¹⁴²Sn in the f7/2–p3/2–p1/2–h9/2–f5/2 shell model with a Gaussian force

¹⁴²Sn is modelled as ten neutrons outside an inert ¹³²Sn core, in the finite basis of the orbits 1f7/2, 2p3/2, 2p1/2, 0h9/2 and 1f5/2 at ε = 0, 0.9, 1.4, 1.6 and 2 MeV. They interact only through the force v exp(−r₁₂²/(0.8 b)²), for oscillator orbitals of length b, with v = −32 MeV in spin singlets and −8 MeV in triplets. Bound the ground-state energy E, the lowest of 2,013,833 levels.

Bounds are rounded outwards (lower ones down, upper ones up). Gaps come from the printed numbers, and each set of other percentages is rounded to sum to 100%, counting any unlisted rest.

Some diagonal elements of the interaction V, in MeV:
f7/2–f7/2, J = 0, 2, 4, 6: −0.99, −0.41, −0.22, −0.16
f7/2–p3/2, J = 2…5: −0.62, −0.15, −0.25, −0.10
f7/2–p1/2, J = 3, 4: −0.12, −0.34
p3/2–p3/2, J = 0, 2: −0.90, −0.34
p3/2–p1/2, J = 1, 2: −0.11, −0.56
p1/2–p1/2, J = 0: −0.50
Between J = 0 pairs in f7/2, p3/2, p1/2, h9/2, f5/2, V ≈ [−0.99, −0.40, −0.27, −0.34, −0.70; −0.40, −0.90, −0.56, −0.19, −0.33; −0.27, −0.56, −0.50, −0.14, −0.25; −0.34, −0.19, −0.14, −1.13, −0.37; −0.70, −0.33, −0.25, −0.37, −0.79].

Average over all determinants of (f7/2)⁸ (p3/2)². Pair counts times means of the unrounded V are 28·(−0.252) for f7/2–f7/2, 16·(−0.236) for f7/2–p3/2 and 1·(−0.430) for p3/2–p3/2. With Σε = 1.8, this centroid gives E ≤ −9.46.

H is the sum over 45 pairs of V + (ε₁ + ε₂)/9, whose lowest eigenvalues are at least −2.122 (J = 0), −1.444 (J = 2), −0.970 (J = 4) and −0.672 (J = 0). So E ≥ 45·(−2.122) ≥ −95.49. By Yang's bound one pair state holds at most 10·22/(2·30) = 11/3 pairs, so filling the multiplets gives E ≥ (11/3)·(−2.122) + (55/3)·(−1.444) + 23·(−0.970) ≥ −56.57.

Minimizing ⟨H⟩ over two-body density matrices that obey necessary conditions gives a lower bound. Coupled to good angular momentum, the matrix has 241 entries. D, Q and G require ⟨O†O⟩ ≥ 0 for O = aa, a†a† and a†a, and T1 and T2 require ⟨O†O + OO†⟩ ≥ 0 for a†a†a† and a†a†a, in blocks labelled by the rank of O. Where a row's optimum clearly violates a block not yet imposed, one is named.
conditions | blocks, largest size | E ≥ | gap | violated eigenvalue | time
D | 9, 11 | −95.46 | 4843% | G(1): −3.9 | 0.1 s
DQ | 18, 11 | −95.46 | 4843% | G(1): −3.9 | 0.2 s
DG | 19, 20 | −11.69 | 28% | Q(0): −0.12 | 0.5 s
DQG | 28, 20 | −11.67 | 27% | T2(5/2): −0.077 | 0.7 s
+T1 | 40, 65 | −11.64 | 25% | T2(7/2): −0.045 | 5 s
+T2 | 53, 204 | −11.39 | 11% | – | 85 s
From above, Hartree–Fock (0.3 s) gives −9.84 and seniority 0 (71 states, 0.1 s) gives −11.20. So −11.39 ≤ E ≤ −11.20 MeV, with the lower bound from the +T2 row, whose own certificate isn't printed. Gaps to that upper bound are shares of 1.74 MeV, the trial state's gain below the centroid, and include that state's own error.

In the trial state, the DQG certificate's squares make up its gap of 0.47 MeV (G 65%, D 28%, Q 7%). Of its 10 G blocks, these matter most. Listed, from unrounded values, are the lowest eigenvalue at the DQ optimum, the MeV lost if the block is dropped, its squares' value in the trial state, and the main transitions in its leading square.
block | eigenvalue | loss | value | transitions
(1) | −3.93 | 12 | 0.05 | 33% f5/2→f7/2, 19% h9/2→h9/2, 9% f7/2→f7/2
(3) | −3.93 | 2.1 | 0.04 | 20% h9/2→h9/2, 13% p3/2→f7/2, 12% p1/2→f7/2
(2) | −3.86 | 0.54 | 0.13 | 29% f5/2→f7/2, 15% h9/2→f7/2, 13% h9/2→f5/2
(5) | −3.86 | 0.21 | 0.004 | 30% f5/2→f5/2, 16% h9/2→h9/2, 16% f7/2→f7/2
(4) | −3.86 | 0.18 | 0.06 | 21% f5/2→f7/2, 14% f5/2→p3/2, 14% h9/2→p1/2
(6) | −3.15 | 0.022 | 0.02 | 45% h9/2→p3/2, 34% h9/2→f7/2, 13% f5/2→f7/2

The orbits' occupations (uncertified), and the number of pairs in the fullest J = 0 state, with I the total spin:
optimum | f7/2 | p3/2 | p1/2 | h9/2 | f5/2 | pairs | ⟨I²⟩
DQ | 3.78 | 1.97 | 0.90 | 1.38 | 1.97 | 45.00 | −952.0
DQG | 6.62 | 2.06 | 0.51 | 0.35 | 0.46 | 1.96 | 0.0
+T1 | 6.69 | 2.05 | 0.47 | 0.34 | 0.45 | 1.93 | 0.0
+T2 | 6.84 | 2.07 | 0.46 | 0.21 | 0.41 | 1.97 | 0.6
Hartree–Fock | 7.95 | 1.71 | 0.32 | <0.001 | 0.01 | 0.99 | 4.3
seniority 0 | 6.76 | 2.05 | 0.53 | 0.20 | 0.45 | 2.16 | 0

With ⟨H⟩ ≤ −11.19 (just above the upper bound) added, the last rung proves that the lowest state has, on average, 5.80 to 7.64 nucleons in f7/2, 1.22 to 2.96 in p3/2, 0.06 to 1.15 in p1/2, 0.00 to 0.81 in h9/2 and 0.08 to 1.01 in f5/2. So f7/2 holds at least 0.36 fewer than the 8 of simple filling.